42 electrons in a two-dimensional parabolic dot

N = 42 electrons have H = Σ½(pᵢ² + rᵢ²) + ΣV(rᵢⱼ) on ℝ², in oscillator units, with V = 10/r for each of 861 pair distances r. The ratio of the oscillator length to the effective Bohr radius is thus 10. E is the ground-state energy.

Bounds are rounded outwards (lower ones down, upper ones up), and the constants in the tangent bound in the safe direction. Gaps come from the printed numbers.

Filling shells gives 2 × 1 + 4 × 2 + 6 × 3 + 8 × 4 + 10 × 5 + 12 × 6 = 182 for V = 0, of which 181 is internal. Keeping fractions x of the internal kinetic energy and y of the trap leaves 181√(xy).

Tangent: convexity in r² gives 1/r ≥ 3/(2 × 7.55) − r²/(2 × 7.55³). Over 861 pairs that uses 42 × 10/7.55³ ≤ 0.975908 of the trap, so E ≥ 1 + 181√0.024092 + 12915/7.55, at least 1739.69.

Pairs: give them 0.8 of the kinetic energy and 0.99 of the trap, as 1.6p²/42 + 0.99r²/84 + 10/r each. Its levels are certified to be at least 2.0329 if even and 2.0336 if odd, and the Young diagram [2²¹] allows the most even pairs, (861 − 399)/2 = 231. So E ≥ 1 + 181√(0.2 × 0.01) + 231 × 2.0329 + 630 × 2.0336 ≥ 1759.86. Giving them everything, as Hall and Post do, yields 1761.53, which is better.

Onsager: centre a countercharge 42 on the centre of mass, ρ = 0, with surface density ∝ √(10.05² − ρ²). In the plane its potential is at least 31.5π(1 − ρ²/202.005)/10.05, and its self-energy is 529.2π/10.05. Spreading each electron on a sphere of radius 10.05/√126 costs at most √126/10.05. As field energy is positive, ΣV + 0.974905 × ½Σρᵢ² ≥ 10 × (248.1389 − 46.9103) up to rounding, so E ≥ 1 + 181√0.025095 + 2012.2860, at least 2041.95.

From above, take the closed-shell determinant at internal frequency Ω. By relative quanta q, with 1/r in units of √(πΩ/2):
q | pairs | ⟨1/r⟩ | product
0 | 12495/256 | 1 | 48.8086
1 | 25011/128 | 1/2 | 97.6992
2 | 18081/256 | 1/2 | 35.3145
3 | 6363/32 | 3/8 | 74.5664
4 | 7455/128 | 3/8 | 21.8408
5 | 9009/64 | 5/16 | 43.9893
6 | 4557/128 | 5/16 | 11.1255
7 | 2331/32 | 35/128 | 19.9182
8 | 3843/256 | 35/128 | 4.1048
9 | 2835/128 | 63/256 | 5.4506
10 | 693/256 | 63/256 | 0.6662
The sum is 363.4841, so the energy is 1 + 90.5(Ω + 1/Ω) + 4555.5976√Ω, and Ω = 0.12 gives E ≤ 2344.14.

Relative to the shift 2344.14 − 182, the gaps are 28% for the tangent, 27% for pairs and 14% for Onsager, so 2041.95 ≤ E ≤ 2344.14.

For other N:
N | free | tangent point | tangent bound | radius | Onsager | Ω | upper
21 | 65 | 6 | 536.66 | 8 | 583.68 | 0.13 | 715.23
41 | 176 | 7.5 | 1670.36 | 9.95 | 1956.72 | 0.12 | 2249.96
43 | 189 | 7.6 | 1810.11 | 10.1 | 2129.77 | 0.12 | 2440.69
84 | 516 | 9.5 | 5578.52 | 12.6 | 6912.49 | 0.1 | 7600.72